A ladder of bounds on the lowest ¹Ag, ³B₃u and ¹B₃u levels of He₃H₂⁶⁺ (centred square, R = 1.5 bohr)

Two electrons move in the continuum around fixed nuclei: He(2), H(1), He(3) and H(2) go round a square, at a distance R from He(1) at its centre, where R = 1.5. In atomic units Ĥ = h₁ + h₂ + 1/r₁₂, with h = −∇²/2 − 2/r_He(1) − 2/r_He(2) − 1/r_H(1) − 2/r_He(3) − 1/r_H(2). Energies omit the nuclear repulsion, 2·2/1.5 + 2·4/1.5 + 4·2/2.121 + 1/3 + 4/3 ≈ 13.438. The point group is D2h, with He(1) at (0, 0, 0), He(2) at (1.50, 0, 0) and H(1) at (0, 1.50, 0) and the others placed by symmetry. In each of the sectors ¹Ag (totally symmetric), ³B₃u (transforming like x) and ¹B₃u, the levels are E₀ ≤ E₁ ≤ …, with each multiplet counted once. Enclose E₀.

Bounds are rounded outwards (lower ones and ρ down, upper ones up). Percentage gaps come from the printed numbers.

The simplest bound unites the centres. With the hydrogen-like g_A = −∇²/2 − 8/r_A, h = (1/4)g_He(1) + (1/4)g_He(2) + (1/8)g_H(1) + (1/4)g_He(3) + (1/8)g_H(2), so dropping the repulsion and filling each g's shells gives at least −64 for singlets (1s²) and −40 for triplets (1s 2s). The states of h below −2.06 are counted by the eigenvalues above 1 of its Birman–Schwinger kernel. Expanding that in 1425 Sturmians, with a bound on the rest, shows that eigenvalue number 17 is at most 0.972, so there are only 16: 5×ag + 3×b₃u + 3×b₂u + 2×b₁u + b₁g + b₂g + b₃g. Gaussian orbitals |i⟩ approximate those, and b₁u + 3×ag + b₁g + b₂g + 2×b₃u + b₃g + 2×b₂u more allow for correlation. Bounds on their residuals prove h ≥ Σ eᵢ|i⟩⟨i| − 2.06(1 − P), where P projects on all 27. These are the main ones used below, with their radius about the centre of charge, their mean inverse distance from each kind of centre (which shows where they sit) and their e:

orbital | √⟨r²⟩ | ⟨1/r_He(1)⟩ | ⟨1/r_He(2)⟩ | ⟨1/r_H(1)⟩ | e
1ag | 0.899 | 1.91 | 0.74 | 0.65 | −6.064
1b₃u | 1.53 | 0.76 | 1.19 | 0.50 | −5.000
2ag | 1.58 | 1.01 | 1.20 | 0.50 | −4.480
3ag | 1.8 | 0.82 | 0.50 | 0.88 | −3.358
2b₃u | 1.9 | 0.77 | 0.74 | 0.50 | −2.641
3b₃u | 2.6 | 0.45 | 0.55 | 0.43 | −2.356

¹Ag has 8·9/2 (ag⊗ag) + 5·6/2 (b₃u⊗b₃u) + 5·6/2 (b₂u⊗b₂u) + 3·4/2 (b₁u⊗b₁u) + 2·3/2 (b₁g⊗b₁g) + 2·3/2 (b₂g⊗b₂g) + 2·3/2 (b₃g⊗b₃g) = 81 configurations. ³B₃u has 8·5 (ag⊗b₃u) + 5·2 (b₂u⊗b₁g) + 3·2 (b₁u⊗b₂g) = 56 configurations. ¹B₃u has 8·5 (ag⊗b₃u) + 5·2 (b₂u⊗b₁g) + 3·2 (b₁u⊗b₂g) = 56 configurations. Without repulsion a configuration has its bare energy, the sum of its e. A state with an electron outside P is only known to lie above −6.064 − 2.06 = −8.124, a ceiling on every bound from these orbitals. Bazley's projection restores part of the repulsion: by Cauchy–Schwarz, 1/r₁₂ is at least the operator that is (Q r₁₂ Q)⁻¹ on a set Q of configurations and 0 elsewhere, so that replacement lowers every level.

Alone in Q, a configuration is lifted by 1/⟨r₁₂⟩, which is less than its true ⟨1/r₁₂⟩, while the others stay at their bare energies. The lowest few are:

sector | configuration | bare | ⟨r₁₂⟩ | bare + 1/⟨r₁₂⟩ | ⟨1/r₁₂⟩
¹Ag | (1ag)² | −6.064 − 6.064 = −12.128 | 1.142 | −11.25 | 1.19
¹Ag | 1ag 2ag | −6.064 − 4.480 = −10.544 | 1.607 | −9.92 | 0.945
¹Ag | (1b₃u)² | −5.000 − 5.000 = −10.000 | 1.888 | −9.47 | 0.856
¹Ag | 1ag 3ag | −6.064 − 3.358 = −9.422 | 1.857 | −8.88 | 0.723
³B₃u | 1ag 1b₃u | −6.064 − 5.000 = −11.064 | 1.875 | −10.53 | 0.611
³B₃u | 1b₃u 2ag | −5.000 − 4.480 = −9.480 | 2.646 | −9.10 | 0.454
³B₃u | 1ag 2b₃u | −6.064 − 2.641 = −8.705 | 1.946 | −8.19 | 0.634
³B₃u | 1ag 3b₃u | −6.064 − 2.356 = −8.420 | 2.570 | −8.03 | 0.447
¹B₃u | 1ag 1b₃u | −6.064 − 5.000 = −11.064 | 1.416 | −10.36 | 0.896
¹B₃u | 1b₃u 2ag | −5.000 − 4.480 = −9.480 | 1.192 | −8.64 | 1.21
¹B₃u | 1ag 2b₃u | −6.064 − 2.641 = −8.705 | 1.886 | −8.17 | 0.779
¹B₃u | 1ag 3b₃u | −6.064 − 2.356 = −8.420 | 2.565 | −8.03 | 0.465

With Q made of all configurations of the lowest orbitals (26 s in all), each sector's first two levels are bounded as follows:

orbitals | size of Q in ¹Ag | E₀ ≥ | E₁ ≥ | size of Q in ³B₃u | E₀ ≥ | E₁ ≥ | size of Q in ¹B₃u | E₀ ≥ | E₁ ≥
1 | 1 | −11.253 | −10.544 | 0 | −11.064 | −9.480 | 0 | −11.064 | −9.480
2 | 2 | −11.237 | −10.544 | 1 | −10.531 | −9.480 | 1 | −10.358 | −9.480
3 | 4 | −11.207 | −9.856 | 2 | −10.509 | −9.073 | 2 | −10.341 | −8.705
4 | 5 | −11.201 | −9.855 | 2 | −10.509 | −9.073 | 2 | −10.341 | −8.705
6 | 9 | −11.178 | −9.847 | 3 | −10.508 | −9.073 | 3 | −10.337 | −8.705
9 | 13 | −11.173 | −9.841 | 8 | −10.495 | −9.049 | 8 | −10.309 | −8.566
16 | 33 | −11.163 | −9.822 | 20 | −10.492 | −9.045 | 20 | −10.302 | −8.537
21 | 50 | −11.149 | −9.815 | 36 | −10.485 | −9.036 | 36 | −10.281 | −8.519
27 | 81 | −11.134 | −9.783 | 56 | −10.482 | −9.032 | 56 | −10.273 | −8.487

For a normalized ψ of K symmetrized correlated Gaussians, λ = ⟨Ĥ⟩ is an upper bound and r = (Ĥ − λ)ψ is the residual. If λ < ρ ≤ E₁, then (Ĥ − E₀)(Ĥ − ρ) ≥ 0, which gives Temple's E₀ ≥ λ − ‖r‖²/(ρ − λ). Even with half its kinetic energy, h is certified to stay above −8.9. So with T the electrons' kinetic energy and any s > 0, Ĥ + c ≥ (T + s)/2 for c = 17.8 + s/2. Dividing the product by Ĥ + c discounts the residual's short wavelengths, and gives the weighted bound E₀ ≥ λ − μ(ρ + c)/(ρ − λ) for a certified μ ≥ 2⟨r|(T + s)⁻¹|r⟩. Both norms are rounded up far enough to cover the rounding of λ.

¹Ag has ρ = −9.783, s = 5 and c = 20.3:

K | λ | ‖r‖² | μ | Temple's bound | weighted bound | seconds
2 | −10.832 | 8.22 | 0.304 | −18.67 | −13.880 | 0.2
4 | −10.981 | 6.47 | 0.145 | −16.39 | −12.254 | 0.5
8 | −11.044 | 4.68 | 0.0624 | −14.76 | −11.565 | 1.0
16 | −11.071 | 2.85 | 0.0164 | −13.29 | −11.205 | 2.3
32 | −11.0777 | 1.61 | 0.00330 | −12.33 | −11.1046 | 5.7
64 | −11.07907 | 0.699 | 0.000421 | −11.619 | −11.08249 | 17
128 | −11.079233 | 0.310 | 4.52×10⁻⁵ | −11.319 | −11.079600 | 56

In the last row ρ − λ = 1.296233, so the weighted bound subtracts 4.52×10⁻⁵·10.517/1.296233 ≤ 0.000367.

³B₃u has ρ = −9.032, s = 5 and c = 20.3:

K | λ | ‖r‖² | μ | Temple's bound | weighted bound | seconds
2 | −10.154 | 9.35 | 0.453 | −18.49 | −14.704 | 0.2
4 | −10.373 | 8.03 | 0.169 | −16.37 | −11.794 | 0.5
8 | −10.447 | 5.22 | 0.0496 | −14.14 | −10.842 | 1.0
16 | −10.4690 | 2.98 | 0.0115 | −12.55 | −10.5592 | 2.2
32 | −10.4737 | 1.59 | 0.00205 | −11.58 | −10.4898 | 5.9
64 | −10.47452 | 0.583 | 0.000220 | −10.879 | −10.47624 | 17
128 | −10.474604 | 0.253 | 2.33×10⁻⁵ | −10.650 | −10.474786 | 60

In the last row ρ − λ = 1.442604, so the weighted bound subtracts 2.33×10⁻⁵·11.268/1.442604 ≤ 0.000182.

¹B₃u has ρ = −8.487, s = 5 and c = 20.3:

K | λ | ‖r‖² | μ | Temple's bound | weighted bound | seconds
2 | −9.902 | 9.98 | 0.463 | −16.96 | −13.768 | 0.2
4 | −10.149 | 8.27 | 0.160 | −15.13 | −11.287 | 0.4
8 | −10.217 | 5.42 | 0.0486 | −13.35 | −10.549 | 1.0
16 | −10.2375 | 3.57 | 0.0149 | −12.28 | −10.3381 | 2.2
32 | −10.2439 | 1.79 | 0.00263 | −11.27 | −10.2616 | 5.2
64 | −10.24496 | 0.760 | 0.000342 | −10.678 | −10.24726 | 17
128 | −10.245094 | 0.289 | 3.99×10⁻⁵ | −10.410 | −10.245363 | 57

In the last row ρ − λ = 1.758094, so the weighted bound subtracts 3.99×10⁻⁵·11.813/1.758094 ≤ 0.000269.

Here are the lower bounds together. In brackets is each one's gap to the best upper bound, relative to the ionization energy (the ion's ground energy, from a separate trial function, less this level's upper bound: −6.063 + 11.079 = 5.016 for ¹Ag, −6.063 + 10.474 = 4.411 for ³B₃u, −6.063 + 10.245 = 4.182 for ¹B₃u).

method | ¹Ag | ³B₃u | ¹B₃u
united centres | −64 (1055%) | −40 (669%) | −64 (1285%)
bare | −12.128 (21%) | −11.064 (13%) | −11.064 (20%)
Bazley, one configuration | −11.253 (3.5%) | −10.531 (1.3%) | −10.358 (2.7%)
Bazley, 27 orbitals | −11.134 (1.1%) | −10.482 (0.17%) | −10.273 (0.67%)
Temple | −11.319 (4.8%) | −10.650 (4.0%) | −10.410 (3.9%)
weighted | −11.079600 (0.0073%) | −10.474786 (0.0041%) | −10.245363 (0.0064%)
E₀ ∈ | [−11.079600, −11.079233] | [−10.474786, −10.474604] | [−10.245363, −10.245094]

³B₃u − ¹Ag is in [0.604447, 0.604996], and the first row whose bound on ³B₃u proves that order is "bare". ¹B₃u − ¹Ag is in [0.833870, 0.834506], and the first row whose bound on ¹B₃u proves that order is "bare". Adding at least 13.437 for the centres puts ¹Ag above 2.357, at least 6.357 above separated ground-state He⁺ + He⁺ + He²⁺ + H⁺ + H⁺ (−2 − 2 = −4). Adding at least 13.437 for the centres puts ³B₃u above 2.962, at least 6.962 above separated ground-state He⁺ + He⁺ + He²⁺ + H⁺ + H⁺. The lowest triplet is ³B₃u, as the same methods give ³Ag ≥ −9.925, ³B₂u ≥ −9.453, ³B₁u ≥ −8.975 and at least −8.490 in every other sector. The last trial functions have these means, which are not bounds (Σ runs over the electrons, and equivalent centres are averaged):

state | kinetic energy | r₁₂ | 1/r₁₂ | Σ1/r_He(1) | Σ1/r_He(2) | Σ1/r_H(1)
¹Ag | 3.433 | 1.43 | 0.915 | 3.247 | 1.600 | 1.266
³B₃u | 4.135 | 2.02 | 0.565 | 2.497 | 1.978 | 1.135
¹B₃u | 4.346 | 1.59 | 0.753 | 2.730 | 1.893 | 1.157